# A lower bound on the energy of every unrestricted Hartree–Fock determinant with a given spin projection: 5 electrons in 4 orbitals of the radical O=C1[CH]C=N1

The radical C₃H₂NO (SMILES O=C1[CH]C=N1, with its heavy atoms numbered from the left). Bond lengths in Å: C3–C4 1.40; C4–N 1.34. We keep 5 electrons in 4 localized ROHF/6-31G orbitals of the doublet, and freeze the other 30. Filled in the mean field: 1 = sp(N), 2 = π(C3–C4–N). Half filled: 3 = p(C3) − p(N). Empty: 4 = π*(C3–C4–N).

H = Σ h_pq E_pq + ½ Σ (pq|rs) (E_pq E_rs − δ_qr E_ps), where E_pq = a†_p↑ a_q↑ + a†_p↓ a_q↓. It is defined by these rounded integrals, in units of 10 millihartree, with h_pq = h_qp and (pq|rs) = (qp|rs) = (rs|pq). Any others are zero.
h11 = −249, h22 = −207, h33 = −167, h44 = −162, h12 = −3, h13 = −3, h14 = −4, h23 = 27, h24 = −17, h34 = 27
(11|11) = 77, (11|22) = 41, (11|33) = 34, (11|44) = 39, (22|22) = 42, (22|33) = 36, (22|44) = 43, (33|33) = 44, (33|44) = 36, (44|44) = 48
(12|12) = 3, (13|13) = 3, (14|14) = 3, (23|23) = 9, (24|24) = 10, (34|34) = 7
(11|12) = 1, (11|13) = 3, (11|14) = 3, (11|23) = −14, (11|24) = 10, (11|34) = −12, (22|14) = 1, (22|23) = −4, (22|24) = −1, (22|34) = −4, (33|13) = −1, (33|23) = 3, (33|24) = 4, (33|34) = 3, (44|12) = 1, (44|23) = −2, (44|24) = −5, (44|34) = −3
(12|13) = −3, (12|14) = 3, (13|14) = −2, (13|23) = −1, (13|34) = −1, (14|23) = −1, (14|24) = 1, (14|34) = −1, (23|24) = −3, (23|34) = 8, (24|34) = −2

Proved bounds are rounded outwards, and the gaps between them come from the printed numbers. Means, estimates and other approximate numbers below are rounded one at a time, so a list of them can miss its exact total in the last digit, and one that shows as zero may just be small.

Let E be the lowest energy of any single determinant with three up and two down electrons, whose orbitals are real combinations of these and may differ between the spins. A self-consistent field calculation finds only a stationary point. The aim is to prove how far below it the global minimum can be.

## The energy as a quadratic polynomial

A determinant is described by a density matrix γ for each spin, which is symmetric, has γ² = γ, and has the number of electrons as its trace. The mean-field determinant |22↑0⟩ has the energy −674. If δ↑ and δ↓ are the changes in γ from it, and δ is their sum, the energy changes by exactly
Σ_σ tr F_σ δ_σ + ½ Σ (pq|rs) δ_pq δ_rs − ½ Σ_σ Σ (pr|qs) δ_σpq δ_σrs.
Its Fock matrix F_σpq = h_pq + Σ (pq|rs)(γ↑ + γ↓)_rs − Σ (pr|qs) γ_σrs is
for spin up: F11 = −62, F22 = −59, F33 = −39, F44 = 18, F12 = −1, F14 = 2, F23 = −2, F24 = −5
for spin down: F11 = −59, F22 = −50, F33 = 5, F44 = 25, F12 = −2, F13 = −1, F14 = 1, F23 = 1, F24 = 3, F34 = 3
The exchange term makes this polynomial non-convex. But we may add Σ_σ tr Λ_σ (γ_σ² − γ_σ) for any symmetric matrices Λ, as that is zero for every determinant. It adds tr Λ δ² to the quadratic part. If that makes it positive definite, completing the square gives a lower bound. We settle for the first such bound that comes within 2 millihartree of our upper bound, if one does.

## The natural multipliers

To cancel the linear terms among the filled orbitals and among the empty ones, take Λ = γ (μ − F) γ + (1 − γ)(F − μ)(1 − γ), where μ is free because the trace of δ_σ is zero. That leaves only the elements of F between filled and empty orbitals, which vanish at a stationary point. Choose μ to make the quadratic part as positive as possible:
for spin up, μ = 2: Λ11 = 64, Λ22 = 61, Λ33 = 41, Λ44 = 16, Λ12 = 1, Λ23 = 2
for spin down, μ = −22: Λ11 = 37, Λ22 = 28, Λ33 = 27, Λ44 = 47, Λ12 = 2, Λ34 = 3

Two kinds of change are most likely to make the quadratic part negative, because they move the two spins oppositely and so cost no Coulomb energy. Let Δ = F_aa − F_ii, averaged over the spins that move. Rotating a filled orbital i towards an empty one a, with δ↑_ia = −δ↓_ia = x, gives 2x² (Δ − (ii|aa) − (ia|ia)). Moving occupation, with δ↑_aa = −δ↑_ii = −δ↓_aa = δ↓_ii = x, gives 2x² (Δ − ½ (ii|ii) − ½ (aa|aa) + (ia|ia)). When only one spin can move, either kind gives x² (Δ − (ii|aa) + (ia|ia)).

| i → a | Δ | bracket for rotating | bracket for moving occupation |
| --- | --- | --- | --- |
| 1 → 3, down only | 64 | 33 | 33 |
| 1 → 4 | 82 | 40 | 22.5 |
| 2 → 3, down only | 55 | 28 | 28 |
| 2 → 4 | 76 | 23 | 41 |
| 3 → 4, up only | 57 | 28 | 28 |

An exact Cholesky factorization shows that the quadratic part is positive definite on traceless δ↑ and δ↓. Its lowest eigenvalue, for tr δ↑² + tr δ↓² = 1, is about 0.98. Completing the square on the linear terms that remain puts the polynomial's minimum at most 3.78 below −674, so E ≥ −677.78.

## A lower determinant

Going downhill numerically from 40 random starts, and keeping the lowest result, leads to these orbitals, as unnormalized combinations of orbitals 1 to 4:
for spin up: (1, 0, 0, −0.03), (0, 1, 0, 0.18) and (0, 0, 1, −0.03)
for spin down: (1, 0, 0.04, −0.03) and (0, 1, 0.02, −0.15)
Its occupations are about (2.00, 1.95, 1.00, 0.06), and its mean of S² is about 0.85. Evaluating its energy exactly gives E ≤ −675.50, which is about 1.50 below the mean field.

Its Fock matrix, which the working uses unrounded, has these elements, apart from any that round to zero:
for spin up: F11 = −62.6, F22 = −57.8, F33 = −41.5, F44 = 18.4, F12 = −1.6, F13 = 0.4, F14 = 2.3, F23 = −0.8, F24 = −13.9, F34 = 1.8
for spin down: F11 = −57.6, F22 = −49.5, F33 = 7.3, F44 = 22.9, F12 = −1.1, F13 = −2.6, F14 = 2.7, F23 = −0.9, F24 = 11.2, F34 = 2.3

Use the same rule for Λ, about this determinant. Choose μ to make the quadratic part as positive as possible, and round:
for spin up, μ = −6: Λ11 = 56.6, Λ22 = 53.5, Λ33 = 35.5, Λ44 = 27.9, Λ12 = 1.3, Λ13 = −0.3, Λ14 = −0.6, Λ23 = 0.5, Λ24 = 4.7, Λ34 = −0.2
for spin down, μ = −18: Λ11 = 39.7, Λ22 = 33.4, Λ33 = 25.5, Λ44 = 42.5, Λ12 = 1.5, Λ13 = 0.7, Λ14 = −0.2, Λ23 = 0.5, Λ24 = 1.3, Λ34 = 2

An exact Cholesky factorization shows that the quadratic part is positive definite on traceless δ↑ and δ↓. Its lowest eigenvalue, for tr δ↑² + tr δ↓² = 1, is about 3.1. Completing the square on the linear terms that remain puts the polynomial's minimum at most 0.01 below −675.5, so E ≥ −675.51.

## What correlation adds

Let E′ be the lowest energy of any state of 5 electrons.

H is small enough to diagonalize numerically, so we use the ground state and its energy to choose a short trial state, allowing up to six configurations and 20 determinants in all. For an upper bound, mix these configurations, where |22↑0⟩ means a†_1↑ a†_1↓ a†_2↑ a†_2↓ a†_3↑ acting on the vacuum, and so on:
φ1 = |22↑0⟩
φ2 = |2↑↑↓⟩ − 2|2↑↓↑⟩ + |2↓↑↑⟩
φ3 = |20↑2⟩
φ4 = |202↑⟩
φ5 = |↑2↑↓⟩ − |↓2↑↑⟩
φ6 = |02↑2⟩
The determinant |22↑0⟩ has the energy −2·249 − 2·207 − 167 + 77 + 42 + 4·41 + 2·34 + 2·36 − 2·3 − 3 − 9 = −674. By the Slater–Condon rules, the lower triangle of ⟨φi|H + 674|φj⟩ is
φ1: 0
φ2: −24, 294
φ3: 10, 24, 90
φ4: 3, −15, −5, 71
φ5: −3, 3, 0, 0, 98
φ6: 3, 0, 3, 0, 3, 139
Take ψ′ = 50 φ1 + 4 φ2 − 6 φ3 − 2 φ4 + φ5 − φ6. Then ⟨ψ′|H + 674|ψ′⟩ = −9313 and ⟨ψ′|ψ′⟩ = 2639, so E′ ≤ −674 − 9313/2639 ≤ −677.52.

So no such determinant comes within 2.01 of the true energy.

## Result

So −675.51 ≤ E ≤ −675.50 is proved for this Hamiltonian. No such determinant is more than 0.01 below the one that was found.

# The same method for 7 electrons in 5 orbitals of Cl···F···NH₂ with F 1.82 Å from Cl and 1.97 Å from N

The reacting complex Cl···F···NH₂, with F 1.82 Å from Cl and 1.97 Å from N, in a straight line. Its heavy atoms lie in the xy plane. We keep 7 electrons in 5 localized ROHF/def2-SVP orbitals of the doublet, and freeze the other 28. Filled in the mean field: 1 = σ(F–Cl), 2 = pz(F), 3 = sp(N). Half filled: 4 = p(N). Empty: 5 = σ*(F–Cl).

H = Σ h_pq E_pq + ½ Σ (pq|rs) (E_pq E_rs − δ_qr E_ps), where E_pq = a†_p↑ a_q↑ + a†_p↓ a_q↓. It is defined by these rounded integrals, in units of 10 millihartree, with h_pq = h_qp and (pq|rs) = (qp|rs) = (rs|pq). Any others are zero.
h11 = −336, h22 = −365, h33 = −290, h44 = −260, h55 = −256, h13 = 12, h14 = −11, h15 = −77, h34 = 12, h35 = −7, h45 = 8
(11|11) = 65, (11|22) = 64, (11|33) = 24, (11|44) = 24, (11|55) = 55, (22|22) = 91, (22|33) = 28, (22|44) = 27, (22|55) = 53, (33|33) = 75, (33|44) = 60, (33|55) = 24, (44|44) = 65, (44|55) = 24, (55|55) = 52
(12|12) = 3, (14|14) = 1, (15|15) = 19, (25|25) = 2, (34|34) = 7, (35|35) = 2, (45|45) = 3
(11|14) = −2, (11|15) = 14, (11|34) = −3, (11|35) = −3, (11|45) = 3, (22|13) = −2, (22|15) = 25, (22|34) = −4, (22|35) = −2, (22|45) = 1, (33|13) = −2, (33|14) = 5, (33|15) = 5, (33|34) = 1, (33|35) = 8, (33|45) = −8, (44|13) = −2, (44|14) = 5, (44|15) = 4, (44|35) = 6, (44|45) = −9, (55|14) = −2, (55|15) = 7, (55|34) = −3, (55|35) = −3, (55|45) = 3
(12|25) = 2, (13|14) = −1, (13|15) = −2, (13|34) = 1, (13|45) = 1, (14|15) = 2, (14|35) = 1, (14|45) = −2, (15|34) = −1, (15|35) = 1, (15|45) = −2, (34|35) = −1, (35|45) = −2

Let E be the lowest energy of any single determinant with four up and three down electrons, whose orbitals are real combinations of these and may differ between the spins.

## The energy as a quadratic polynomial

The mean-field determinant |222↑0⟩ has the energy −1339.
Its Fock matrix F_σpq = h_pq + Σ (pq|rs)(γ↑ + γ↓)_rs − Σ (pr|qs) γ_σrs is
for spin up: F11 = −75, F22 = −66, F33 = −58, F44 = −46, F55 = 6, F13 = 4, F14 = −4, F15 = 1, F35 = −1, F45 = −1
for spin down: F11 = −74, F22 = −66, F33 = −51, F44 = 19, F55 = 9, F13 = 4, F14 = 1, F15 = −1, F35 = −1, F45 = −10

## The natural multipliers

Choose μ to make the quadratic part as positive as possible:
for spin up, μ = −14: Λ11 = 61, Λ22 = 52, Λ33 = 44, Λ44 = 32, Λ55 = 20, Λ13 = −4, Λ14 = 4
for spin down, μ = −19: Λ11 = 55, Λ22 = 47, Λ33 = 32, Λ44 = 38, Λ55 = 28, Λ13 = −4, Λ45 = −10

| i → a | Δ | bracket for rotating | bracket for moving occupation |
| --- | --- | --- | --- |
| 1 → 4, down only | 93 | 70 | 70 |
| 1 → 5 | 82 | 8 | 42.5 |
| 2 → 4, down only | 85 | 58 | 58 |
| 2 → 5 | 73.5 | 18.5 | 4 |
| 3 → 4, down only | 70 | 17 | 17 |
| 3 → 5 | 62 | 36 | 0.5 |
| 4 → 5, up only | 52 | 31 | 31 |

Here the quadratic part isn't positive. Its lowest eigenvalue, for tr δ↑² + tr δ↓² = 1, is about −7.8. For example, with the nonzero elements
δ↑33 = −1, δ↑44 = −1, δ↑55 = 2, δ↑15 = 1, δ↓33 = 1, δ↓44 = 1, δ↓55 = −2, δ↓15 = −1
it is −52. Either there is a lower determinant, or these multipliers are too weak to show that there isn't.

## A lower determinant

Going downhill numerically from 40 random starts, and keeping the lowest result, leads to these orbitals, as unnormalized combinations of orbitals 1 to 5:
for spin up: (1, 0, 0, 0, −0.15), (0, 1, 0, 0, 0), (0, 0, 1, 0, 0) and (0, 0, 0, 1, 0.07)
for spin down: (1, 0, 0, 0.02, 0.15), (0, 1, 0, 0, 0) and (0, 0, 1, 0.02, 0.05)
Its occupations are about (1.96, 2.00, 2.00, 1.00, 0.05), and its mean of S² is about 0.84. Evaluating its energy exactly gives E ≤ −1339.46, which is about 0.46 below the mean field.

Its Fock matrix, which the working uses unrounded, has these elements, apart from any that round to zero:
for spin up: F11 = −70.5, F22 = −65.9, F33 = −58.2, F44 = −45.9, F55 = 6.7, F13 = 3.4, F14 = −3.8, F15 = 11.8, F34 = 0.1, F35 = −0.6, F45 = −3.3
for spin down: F11 = −77.1, F22 = −67, F33 = −52, F44 = 18.7, F55 = 6.5, F13 = 4.7, F14 = −0.4, F15 = −12.3, F34 = −0.9, F35 = −2.3, F45 = −9.3

With the same rule for Λ about this determinant, the best choice is μ = −18 for spin up and μ = −17 for spin down.

The quadratic part's lowest eigenvalue is then about −7.1, which isn't enough.

## Using the limits on the occupations

So far nothing says directly that each occupation lies between 0 and 1. The term (pp|pp) δ↑_pp δ↓_pp can then be negative even for a filled or an empty orbital, by taking one spin's occupation outside that range. But γ↑_pp γ↓_pp and (1 − γ↑_pp)(1 − γ↓_pp) are nonnegative, so we may subtract multiples of them, which cancels part of that term. Tuning for the most positive quadratic part, with a penalty on large multiples, and then rounding, subtract
61(1 − γ↑11)(1 − γ↓11) + 33 γ↑55 γ↓55

With the same rule for Λ about this determinant, the best choice is μ = −18 for spin up and μ = −13 for spin down.

The quadratic part's lowest eigenvalue is then about −2.9, which isn't enough.

## Tuning all the multipliers

Large enough multipliers always make the quadratic part positive, but they leave a linear term, and completing the square then costs something. Tuning all the multipliers numerically for the best bound, with a safety margin so that the quadratic part stays positive when they are rounded, gives
for spin up: Λ11 = 57.8, Λ22 = 48.4, Λ33 = 41.6, Λ44 = 31.3, Λ55 = 21.3, Λ13 = −3.5, Λ14 = 1.2, Λ15 = 7.3, Λ34 = −0.1, Λ35 = −0.3, Λ45 = −6.3
for spin down: Λ11 = 62.3, Λ22 = 51.5, Λ33 = 38.3, Λ44 = 33, Λ55 = 23.8, Λ13 = −4.5, Λ14 = 2.7, Λ15 = 6.2, Λ34 = −0.8, Λ35 = 0.4, Λ45 = −8.3
and, in place of any earlier ones, the nonnegative products to subtract are 22.6(1 − γ↑11)(1 − γ↓11) + 7.4(1 − γ↑22)(1 − γ↓22) + 41.9(1 − γ↑33)(1 − γ↓33) + 28.5 γ↑55 γ↓55.

An exact Cholesky factorization shows that the quadratic part is positive definite on traceless δ↑ and δ↓. Its lowest eigenvalue, for tr δ↑² + tr δ↓² = 1, is about 0.10. Completing the square on the linear terms that remain puts the polynomial's minimum at most 0.08 below −1339.46, so E ≥ −1339.54.

## What correlation adds

Let E′ be the lowest energy of any state of 7 electrons.

H is small enough to diagonalize numerically, so we use the ground state and its energy to choose a short trial state, allowing up to six configurations and 20 determinants in all. For an upper bound, mix these configurations, where |222↑0⟩ means a†_1↑ a†_1↓ a†_2↑ a†_2↓ a†_3↑ a†_3↓ a†_4↑ acting on the vacuum, and so on:
φ1 = |222↑0⟩
φ2 = |022↑2⟩
φ3 = |↑22↓↑⟩ − |↓22↑↑⟩
φ4 = |0222↑⟩
φ5 = |↑2202⟩
The determinant |222↑0⟩ has the energy −2·336 − 2·365 − 2·290 − 260 + 65 + 91 + 75 + 4·64 + 4·24 + 2·24 + 4·28 + 2·27 + 2·60 − 2·3 − 1 − 7 = −1339. By the Slater–Condon rules, the lower triangle of ⟨φi|H + 1339|φj⟩ is
φ1: 0
φ2: 19, 99
φ3: −3, 10, 76
φ4: −2, 11, 4, 125
φ5: 2, −4, −3, 2, 75
Take ψ′ = 20 φ1 − 4 φ2 + φ3 + φ4 − φ5. Then ⟨ψ′|H + 1339|ψ′⟩ = −1650 and ⟨ψ′|ψ′⟩ = 420, so E′ ≤ −1339 − 1650/420 ≤ −1342.92.

So no such determinant comes within 3.38 of the true energy.

## Result

So −1339.54 ≤ E ≤ −1339.46 is proved for this Hamiltonian. No such determinant is more than 0.08 below the one that was found.

# The same method for 7 electrons in 5 orbitals of Cl···F···NH₂ with F 2.00 Å from Cl and 1.69 Å from N

The reacting complex Cl···F···NH₂, with F 2.00 Å from Cl and 1.69 Å from N, in a straight line. Its heavy atoms lie in the xy plane. We keep 7 electrons in 5 localized ROHF/def2-SVP orbitals of the doublet, and freeze the other 28. Filled in the mean field: 1 = σ(F–N), 2 = pz(F), 3 = sp(N). Half filled: 4 = p(Cl). Empty: 5 = σ*(F–N).

H = Σ h_pq E_pq + ½ Σ (pq|rs) (E_pq E_rs − δ_qr E_ps), where E_pq = a†_p↑ a_q↑ + a†_p↓ a_q↓. It is defined by these rounded integrals, in units of 10 millihartree, with h_pq = h_qp and (pq|rs) = (qp|rs) = (rs|pq). Any others are zero.
h11 = −369, h22 = −369, h33 = −288, h44 = −189, h55 = −307, h13 = −13, h14 = −23, h15 = −41, h34 = −2, h35 = 16, h45 = 19
(11|11) = 67, (11|22) = 66, (11|33) = 39, (11|44) = 28, (11|55) = 57, (22|22) = 90, (22|33) = 29, (22|44) = 29, (22|55) = 51, (33|33) = 77, (33|44) = 18, (33|55) = 54, (44|44) = 49, (44|55) = 24, (55|55) = 63
(12|12) = 3, (13|13) = 2, (14|14) = 3, (15|15) = 19, (25|25) = 2, (34|34) = 1, (35|35) = 5, (45|45) = 4
(11|13) = 2, (11|14) = 6, (11|15) = 14, (11|34) = 1, (11|35) = −4, (11|45) = −2, (22|13) = 1, (22|14) = 4, (22|15) = 24, (22|34) = 1, (22|35) = −3, (22|45) = 1, (33|13) = 1, (33|14) = 7, (33|15) = −13, (33|34) = −2, (33|35) = −1, (33|45) = −10, (44|14) = −6, (44|15) = 3, (44|34) = 1, (44|35) = −1, (44|45) = 6, (55|13) = 2, (55|14) = 8, (55|35) = −3, (55|45) = −7
(12|25) = 2, (13|15) = −1, (13|34) = 1, (13|35) = −3, (14|15) = −1, (14|35) = −1, (14|45) = −3, (15|34) = 1, (15|45) = 5, (34|35) = −1

Let E be the lowest energy of any single determinant with four up and three down electrons, whose orbitals are real combinations of these and may differ between the spins.

## The energy as a quadratic polynomial

The mean-field determinant |222↑0⟩ has the energy −1335.
Its Fock matrix F_σpq = h_pq + Σ (pq|rs)(γ↑ + γ↓)_rs − Σ (pr|qs) γ_σrs is
for spin up: F11 = −72, F22 = −63, F33 = −60, F44 = −43, F55 = 11, F13 = −8, F14 = 4, F15 = 2, F35 = 1, F45 = −1
for spin down: F11 = −69, F22 = −63, F33 = −59, F44 = 6, F55 = 15, F13 = −8, F14 = −2, F15 = −1, F34 = 1, F35 = 1, F45 = 5

## The natural multipliers

Choose μ to make the quadratic part as positive as possible:
for spin up, μ = −11: Λ11 = 61, Λ22 = 52, Λ33 = 49, Λ44 = 32, Λ55 = 22, Λ13 = 8, Λ14 = −4
for spin down, μ = −19: Λ11 = 50, Λ22 = 44, Λ33 = 40, Λ44 = 25, Λ55 = 34, Λ13 = 8, Λ45 = 5

| i → a | Δ | bracket for rotating | bracket for moving occupation |
| --- | --- | --- | --- |
| 1 → 4, down only | 75 | 50 | 50 |
| 1 → 5 | 83.5 | 7.5 | 37.5 |
| 2 → 4, down only | 69 | 40 | 40 |
| 2 → 5 | 76 | 23 | 1.5 |
| 3 → 4, down only | 65 | 48 | 48 |
| 3 → 5 | 72.5 | 13.5 | 7.5 |
| 4 → 5, up only | 54 | 34 | 34 |

Here the quadratic part isn't positive. Its lowest eigenvalue, for tr δ↑² + tr δ↓² = 1, is about −4.8. For example, with the nonzero elements
δ↑22 = 1, δ↑33 = 1, δ↑44 = 1, δ↑55 = −3, δ↑15 = 1, δ↑45 = 1, δ↓22 = −1, δ↓44 = −1, δ↓55 = 2, δ↓15 = −1, δ↓45 = −1
it is −71. Either there is a lower determinant, or these multipliers are too weak to show that there isn't.

## A lower determinant

Going downhill numerically from 40 random starts, and keeping the lowest result, leads to these orbitals, as unnormalized combinations of orbitals 1 to 5:
for spin up: (1, 0, 0, 0, −0.23), (0, 1, 0, 0, 0), (0, 0, 1, 0, 0.06) and (0, 0, 0, 1, −0.06)
for spin down: (1, 0, 0, 0, 0.2), (0, 1, 0, 0, 0) and (0, 0, 1, 0.01, −0.14)
Its occupations are about (1.91, 2.00, 1.98, 1.00, 0.11), and its mean of S² is about 0.95. Evaluating its energy exactly gives E ≤ −1335.85, which is about 0.85 below the mean field.

Its Fock matrix, which the working uses unrounded, has these elements, apart from any that round to zero:
for spin up: F11 = −63.8, F22 = −63.9, F33 = −58.4, F44 = −44.5, F55 = 10.2, F13 = −7.9, F14 = 4.4, F15 = 17.2, F34 = 0.3, F35 = −2.5, F45 = 2.7
for spin down: F11 = −73.5, F22 = −65.5, F33 = −54.1, F44 = 6.2, F55 = 13.5, F13 = −9.5, F14 = −0.6, F15 = −17.1, F34 = −0.5, F35 = 8.1, F45 = 1.8

With the same rule for Λ about this determinant, the best choice is μ = −19 for spin up and μ = −13 for spin down.

The quadratic part's lowest eigenvalue is then about −3.8, which isn't enough.

## Using the limits on the occupations

Tuning for the most positive quadratic part, with a penalty on large multiples, and then rounding, subtract
33(1 − γ↑11)(1 − γ↓11) + 20(1 − γ↑33)(1 − γ↓33)

With the same rule for Λ about this determinant, the best choice is μ = −20 for spin up and μ = −16 for spin down.

The quadratic part's lowest eigenvalue is then about −2.5, which isn't enough.

## Tuning all the multipliers

Tuning all the multipliers numerically for the best bound, with a safety margin so that the quadratic part stays positive when they are rounded, gives
for spin up: Λ11 = 56.3, Λ22 = 46.2, Λ33 = 40.3, Λ44 = 27.4, Λ55 = 32.4, Λ13 = 7, Λ14 = −3.3, Λ15 = 0.8, Λ34 = −0.1, Λ35 = −1.3, Λ45 = −4.4
for spin down: Λ11 = 53, Λ22 = 43.2, Λ33 = 34.4, Λ44 = 27.7, Λ55 = 40.4, Λ13 = 7.6, Λ14 = 3.1, Λ15 = 3.1, Λ34 = −2.7, Λ35 = 1.9, Λ45 = 3.3
and, in place of any earlier ones, the nonnegative products to subtract are 10.7(1 − γ↑11)(1 − γ↓11) + 12.5(1 − γ↑22)(1 − γ↓22) + 40.3(1 − γ↑33)(1 − γ↓33) + 4.2 γ↑55 γ↓55.

An exact Cholesky factorization shows that the quadratic part is positive definite on traceless δ↑ and δ↓. Its lowest eigenvalue, for tr δ↑² + tr δ↓² = 1, is about 0.15. Completing the square on the linear terms that remain puts the polynomial's minimum at most 0.33 below −1335.85, so E ≥ −1336.18.

## What correlation adds

Let E′ be the lowest energy of any state of 7 electrons.

H is small enough to diagonalize numerically, so we use the ground state and its energy to choose a short trial state, allowing up to six configurations and 20 determinants in all. For an upper bound, mix these configurations, where |222↑0⟩ means a†_1↑ a†_1↓ a†_2↑ a†_2↓ a†_3↑ a†_3↓ a†_4↑ acting on the vacuum, and so on:
φ1 = |222↑0⟩
φ2 = |022↑2⟩
φ3 = |↑22↓↑⟩ − |↓22↑↑⟩
φ4 = |↑2202⟩
φ5 = |220↑2⟩
The determinant |222↑0⟩ has the energy −2·369 − 2·369 − 2·288 − 189 + 67 + 90 + 77 + 4·66 + 4·39 + 2·28 + 4·29 + 2·29 + 2·18 − 2·3 − 2·2 − 3 − 1 = −1335. By the Slater–Condon rules, the lower triangle of ⟨φi|H + 1335|φj⟩ is
φ1: 0
φ2: 19, 107
φ3: −5, 18, 81
φ4: −5, 9, 8, 90
φ5: 5, 2, −3, −1, 79
Take ψ′ = 20 φ1 − 4 φ2 + 2 φ3 + φ4 − φ5. Then ⟨ψ′|H + 1335|ψ′⟩ = −1933 and ⟨ψ′|ψ′⟩ = 426, so E′ ≤ −1335 − 1933/426 ≤ −1339.53.

So no such determinant comes within 3.35 of the true energy.

## Result

So −1336.18 ≤ E ≤ −1335.85 is proved for this Hamiltonian. No such determinant is more than 0.33 below the one that was found.

# The same method for 7 electrons in 5 orbitals of Cl···F···NH₂ with F 3.77 Å from Cl and 1.32 Å from N

The reacting complex Cl···F···NH₂, with F 3.77 Å from Cl and 1.32 Å from N, in a straight line. Its heavy atoms lie in the xy plane. We keep 7 electrons in 5 localized ROHF/def2-SVP orbitals of the doublet, and freeze the other 28. Filled in the mean field: 1 = σ(F–N), 2 = pz(F), 3 = sp(N). Half filled: 4 = p(Cl). Empty: 5 = σ*(F–N).

H = Σ h_pq E_pq + ½ Σ (pq|rs) (E_pq E_rs − δ_qr E_ps), where E_pq = a†_p↑ a_q↑ + a†_p↓ a_q↓. It is defined by these rounded integrals, in units of 10 millihartree, with h_pq = h_qp and (pq|rs) = (qp|rs) = (rs|pq). Any others are zero.
h11 = −447, h22 = −377, h33 = −302, h44 = −129, h55 = −323, h13 = −12, h14 = −1, h15 = −29, h35 = 16, h45 = 1
(11|11) = 89, (11|22) = 72, (11|33) = 49, (11|44) = 13, (11|55) = 76, (22|22) = 91, (22|33) = 34, (22|44) = 14, (22|55) = 61, (33|33) = 75, (33|44) = 10, (33|55) = 57, (44|44) = 54, (44|55) = 12, (55|55) = 74
(12|12) = 6, (13|13) = 2, (15|15) = 21, (25|25) = 3, (35|35) = 4
(11|13) = 1, (11|15) = 11, (11|35) = −5, (22|15) = 21, (22|35) = −4, (33|13) = 2, (33|15) = −13, (33|35) = −1, (44|15) = 1, (55|13) = 1, (55|15) = 1, (55|35) = −3
(12|25) = 3, (13|15) = −1, (13|35) = −3, (15|35) = −1

Let E be the lowest energy of any single determinant with four up and three down electrons, whose orbitals are real combinations of these and may differ between the spins.

## The energy as a quadratic polynomial

The mean-field determinant |222↑0⟩ has the energy −1448.
Its Fock matrix F_σpq = h_pq + Σ (pq|rs)(γ↑ + γ↓)_rs − Σ (pr|qs) γ_σrs is
for spin up: F11 = −111, F22 = −66, F33 = −53, F44 = −55, F55 = 49, F13 = −9, F14 = −1, F15 = −1, F35 = −2, F45 = 1
for spin down: F11 = −111, F22 = −66, F33 = −53, F44 = −1, F55 = 49, F13 = −9, F14 = −1, F15 = −1, F35 = −2, F45 = 1

## The natural multipliers

Choose μ to make the quadratic part as positive as possible:
for spin up, μ = 16: Λ11 = 127, Λ22 = 82, Λ33 = 69, Λ44 = 71, Λ55 = 33, Λ13 = 9, Λ14 = 1
for spin down, μ = −19: Λ11 = 92, Λ22 = 47, Λ33 = 34, Λ44 = 18, Λ55 = 68, Λ13 = 9, Λ45 = 1

| i → a | Δ | bracket for rotating | bracket for moving occupation |
| --- | --- | --- | --- |
| 1 → 4, down only | 110 | 97 | 97 |
| 1 → 5 | 160 | 63 | 99.5 |
| 2 → 4, down only | 65 | 51 | 51 |
| 2 → 5 | 115 | 51 | 35.5 |
| 3 → 4, down only | 52 | 42 | 42 |
| 3 → 5 | 102 | 41 | 31.5 |
| 4 → 5, up only | 104 | 92 | 92 |

An exact Cholesky factorization shows that the quadratic part is positive definite on traceless δ↑ and δ↓. Its lowest eigenvalue, for tr δ↑² + tr δ↓² = 1, is about 5.4. Completing the square on the linear terms that remain puts the polynomial's minimum at most 0.18 below −1448, so E ≥ −1448.18.

## A lower determinant

Going downhill numerically from 40 random starts, and keeping the lowest result, leads to these orbitals, as unnormalized combinations of orbitals 1 to 5:
for spin up: (1, 0, 0, 0, 0.01), (0, 1, 0, 0, 0), (0, 0, 1, 0, 0.03) and (0, 0, 0, 1, −0.01)
for spin down: (1, 0, 0, 0.01, 0.01), (0, 1, 0, 0, 0) and (0, 0, 1, 0, 0.03)
Its occupations are about (2.00, 2.00, 2.00, 1.00, 0.00), and its mean of S² is about 0.75. Evaluating its energy exactly gives E ≤ −1448.16, which is about 0.16 below the mean field.

## What correlation adds

Let E′ be the lowest energy of any state of 7 electrons.

H is small enough to diagonalize numerically, so we use the ground state and its energy to choose a short trial state, allowing up to six configurations and 20 determinants in all. For an upper bound, mix these configurations, where |222↑0⟩ means a†_1↑ a†_1↓ a†_2↑ a†_2↓ a†_3↑ a†_3↓ a†_4↑ acting on the vacuum, and so on:
φ1 = |222↑0⟩
φ2 = |022↑2⟩
φ3 = |22↑↑↓⟩ − |22↓↑↑⟩
The determinant |222↑0⟩ has the energy −2·447 − 2·377 − 2·302 − 129 + 89 + 91 + 75 + 4·72 + 4·49 + 2·13 + 4·34 + 2·14 + 2·10 − 2·6 − 2·2 = −1448. By the Slater–Condon rules, the lower triangle of ⟨φi|H + 1448|φj⟩ is
φ1: 0
φ2: 21, 221
φ3: 4, −2, 106
Take ψ′ = 20 φ1 − 2 φ2 − φ3. Then ⟨ψ′|H + 1448|ψ′⟩ = −858 and ⟨ψ′|ψ′⟩ = 406, so E′ ≤ −1448 − 858/406 ≤ −1450.11.

So no such determinant comes within 1.93 of the true energy.

## Result

So −1448.18 ≤ E ≤ −1448.16 is proved for this Hamiltonian. No such determinant is more than 0.02 below the one that was found.